The low levels of the bare nuclei of BeH₃⁻ with one electron, BeH₃⁶⁺

Nucleus 1 (charge 4) is at (0,0,0); nuclei 2–4 (charge 1) are at height z = 0, 2.7 from the z axis, at azimuths 0°, 120° and 240°. They are held fixed. An electron in ℝ³, at distances r₁, …, r₄ from them, has H = −½Δ − 4/r₁ − 1/r₂ − 1/r₃ − 1/r₄ in atomic units. Which levels lie below −2, and in what order?

Bounds are rounded outwards (lower ones down, upper ones up), with the filled levels and the nuclear repulsion rounded down. Gaps come from the printed bounds, as does the estimate's percentage error, which is rounded down.

The point group D₃h makes the sites within {2–4} equivalent. Its 6 symmetry sectors are named here by a function that belongs to each, about the centroid, (s) being the invariant one and φ the azimuth; (x,y) and (xz) are 2-fold. The second level of (s) is called 2(s). One s orbital on each of the 4 sites spans 2×(s) and (x,y), and the 12 p orbitals span (s), 3×(x,y), 2×(z), (xz) and (sin 3φ).

Charge 4 alone has shells at −8, −2 and −8/9, and the others add −1.11 at its site. First-order perturbation theory within each shell is uncertified, and its states needn't resemble the true ones. Matched to each sector's levels by rank, it puts 1(s) near −9.111, 1(x,y) near −3.137, 2(s) near −3.107, 1(z) near −3.054, 2(x,y) near −2.054 and 3(s) near −1.920.

By Birman–Schwinger, the levels below −(2)²/2 are as many as the eigenvalues above 2 of Σ ZᵢPᵢₙ/n, where Zᵢ is site i's charge and Pᵢₙ projects on its shell n of Sturmians (hydrogen orbitals with exponent 2) in the inner product of −½Δ + 2. Past shell N, replacing 1/n by 0 can only lower that count, and by 1/(N+1) only raise it. The larger count is finite once 7/(N+1) < 2, from N = 3 on. Interval arithmetic gives these numbers of levels in each sector, and of states in all:
N | (s) | (x,y) | (z) | others | states | time
2 | ≥2 | ≥1 | ≥1 | ≥0 | ≥5 | 30 ms
3 | 2–5 | 1–4 | 1–2 | 0–1 | 5–17 | 20 ms
4 | 2–3 | 1–3 | 1–2 | 0–1 | 5–13 | 20 ms
6 | 2–3 | 2 | 1 | 0 | 7–8 | 30 ms
8 | 3 | 2 | 1 | 0 | 8 | 60 ms
So exactly 8 states, not counting spin, lie below −2.

Moving the exponent from 2 until a count changes encloses each level E.
level | N=4 (0.1 s) | N=8 (0.2 s) | N=16 (9.2 s) | functions | last gap/(−E)
1(s) | [−10.6, −8.0] | [−9.50, −8.59] | [−9.19, −9.00] | 618 | 2%
2(s) | [−3.58, −2.73] | [−3.27, −3.00] | [−3.161, −3.092] | 618 | 2%
3(s) | [−2.62, −1.61] | [−2.25, −2.06] | [−2.180, −2.144] | 618 | 2%
1(x,y) | [−3.49, −2.51] | [−3.181, −3.080] | [−3.1531, −3.1435] | 1086 | 0.3%
2(x,y) | [−2.65, −1.68] | [−2.29, −2.18] | [−2.258, −2.246] | 1086 | 0.5%
1(z) | [−3.42, −2.40] | [−3.10, −2.97] | [−3.061, −3.049] | 519 | 0.4%
Of 11 pairs of levels in different sectors, these columns order 4, 7 and 10. N = 16 proves 1(s) < (2(s), 1(x,y), overlapping) < 1(z) < 2(x,y) < 3(s).

The counts are also what Lehmann's method needs. If (H−λ)(H+2) is negative on the span of m independent trial functions of a sector, the top m of its counted levels lie above λ. With Ritz's upper bounds, even-tempered s, p, d and f Gaussians of that symmetry give
1(s) in [−9.11134, −9.11111], 2(s) in [−3.12988, −3.12951] and 3(s) in [−2.1649, −2.1631] (122 functions, 3.2 s);
1(x,y) in [−3.15077, −3.15026] and 2(x,y) in [−2.2554, −2.2540] (135 functions, 6.2 s).
Taking the better of each pair of bounds, 1(s) < 1(x,y) < 2(s) < 1(z) < 2(x,y) < 3(s).

The first excitation, to 1(x,y), costs between 5.96 and 5.97. Among the pairs of levels in different sectors that the first-order estimate orders, these bounds confirm 11 and reverse none. The estimate −1.920 for 3(s) is at least 11% too high. With 8 electrons, as in BeH₃⁻ at this fixed geometry, dropping their repulsion and filling these levels bounds the total energy below by −2(9.112) − 4(3.151) − 2(3.13) + 5.085 (nuclear repulsion) ≥ −32.01.

With all lengths times 0.5, N = 16 gives 1(s) in [−10.247, −10.186], 1(x,y) in [−4.2869, −4.2843], 2(s) in [−4.105, −4.074], 1(z) in [−3.8688, −3.8668], 2(x,y) in [−2.6650, −2.6625] and 3(s) in [−2.4153, −2.4097]. So these levels have the same order at both sizes.